CH₃ torsion in ethyl hypofluorite: the A–E splitting

The CH₃ group of ethyl hypofluorite (SMILES CCOF), with the dihedral F–O–C–C near 180°, turns about its C–C bond. In cm⁻¹, on 2π-periodic functions,

H = −6.33 d²/dφ² + V, V = 953(1 − cos 3φ)/2 − 10(1 − cos 6φ)/2.

V was fitted to MP2/def2-TZVPP energies along a relaxed scan, and F = 6.33 comes from the reduced moment of inertia; the rounded numbers define H.

H mixes the waves exp(imφ) only within a class of m modulo 3. Let E_A and E_E be the lowest levels for m ≡ 0 and m ≡ 1, and bound δ = E_E − E_A. All claims are about this model, not about experiment.

Bounds, including derived ones, are rounded outwards (lower ones down, upper ones up). Widths, ratios and the difference of two Ritz values come from the printed numbers.

With c = cos 3φ, V = 466.5 − 476.5c + 10c² ≥ 0. The positive function exp(bc) has local energy Hψ/ψ = V + 56.97(bc − b²(1 − c²)). At b = 1.9 that is 260.8383 − 368.257c + 215.6617c², least at c = 0.854, so by Barta's inequality both levels are at least 103.63.

In plane waves the diagonal is 6.33m² + 471.5, and m is coupled to m ± 3 by −238.25 and to m ± 6 by 2.5. For E_E keep the 5 waves m = −5, −2, 1, 4, 7, whose diagonal entries are 629.75, 496.82, 477.83, 572.78, 781.67. The lowest eigenvector of this block is about (0.262, 0.568, 0.646, 0.412, 0.145), and gives E_E ≤ 118.2.

Since V ≥ 0 and E_E ≤ 118.2, on the omitted waves H − E_E is at least the diagonal matrix 6.33m² − 118.2, which is 286.92 at m = −8, 514.8 at m = 10, 647.73 at m = −11 and 951.57 at m = 13, and larger beyond. Eliminating them (a Schur complement) therefore takes at most Σₘ H_am H_mb/(6.33m² − 118.2) from the block, as a matrix in a and b. The corners lose 238.25²/286.92 + 2.5²/647.73 = 197.85 at m = −5 and 238.25²/514.8 + 2.5²/951.57 = 110.27 at m = 7; the off-diagonal entries beside them lose −2.08 and −1.16, and the diagonal loses 0.0218 at m = −2 and 0.0121 at m = 4. With 95.3 subtracted from its diagonal, the lowered block has the positive pivots 336.6, 235.8, 145.3, 94.98, 4.3. So E_E ≥ 95.3.

Keeping more waves of least |m| in each class gives (fewer than 3 do not bound δ, and are left out):

waves | E_A | E_E | δ | width/final δ | time
3 | [−457, 163] | ≤ 167.6 | no bound | – | 5 ms
5 | [102.7, 116.6] | [95.3, 118.2] | [−22, 16] | 210000 | 20 ms
7 | [110.59, 111.09] | [110.41, 111.28] | [−0.7, 0.7] | 7800 | 30 ms
9 | [110.7815, 110.7915] | [110.778, 110.800] | [−0.014, 0.019] | 180 | 40 ms
11 | [110.78415, 110.78426] | [110.78429, 110.78457] | [0.00003, 0.00042] | 2.2 | 60 ms
13 | [110.78417512, 110.78417571] | [110.7843543, 110.7843562] | [0.0001785, 0.0001811] | 0.014 | 80 ms
15 | [110.7841752136, 110.7841752155] | [110.7843546236, 110.7843546305] | [0.0001794081, 0.0001794169] | 4.9×10⁻⁵ | 100 ms

With 3 waves the omitted floor, 158.25 at |m| = 5, is not above the rounded upper bound 167.6, so E_E has no Schur bound. Barta's bound misses E_A by 7.2, or 40000 times δ, and the Schur bound overtakes it with 7 waves. The two levels' brackets separate with 11 waves. The difference of two Ritz values is no bound: with 9 waves it is 0.0085. For ethyl hypofluorite the splitting is 5.3785 to 5.3788 MHz, 2.83×10⁻⁵ of the free rotor's value 6.33 cm⁻¹.

Changing one thing at a time:

change | waves | E_A | δ | lower end/0.0001794081
CD₃ (F = 3.68) | 19 | [85.080, 85.081] | [1.005×10⁻⁶, 1.006×10⁻⁶] | 0.00560
CT₃ (F = 2.79) | 21 | [74.298, 74.299] | [3.987×10⁻⁸, 3.989×10⁻⁸] | 0.000222
cos 6φ term dropped | 17 | [112.82, 112.83] | [0.000167297, 0.000167298] | 0.932
coefficient 953 lowered to 810 | 15 | [101.53, 101.54] | [0.0005681, 0.0005682] | 3.17
coefficient 953 raised to 1100 | 17 | [119.57, 119.58] | [5.929×10⁻⁵, 5.930×10⁻⁵] | 0.330

Without the term in cos 6φ H is Mathieu's operator with q = 953/56.97 ≈ 16.7281. The deep-well formula 341.82·√(2/π)·q^(3/4)·exp(−4√q) gives 0.0001771, which is 1.06 times the certified 0.000167297.

Gaps and ratios use the printed bounds unless stated. Intermediate decimals and uncertified values are each rounded from full precision. The final splitting is the row with 15 waves.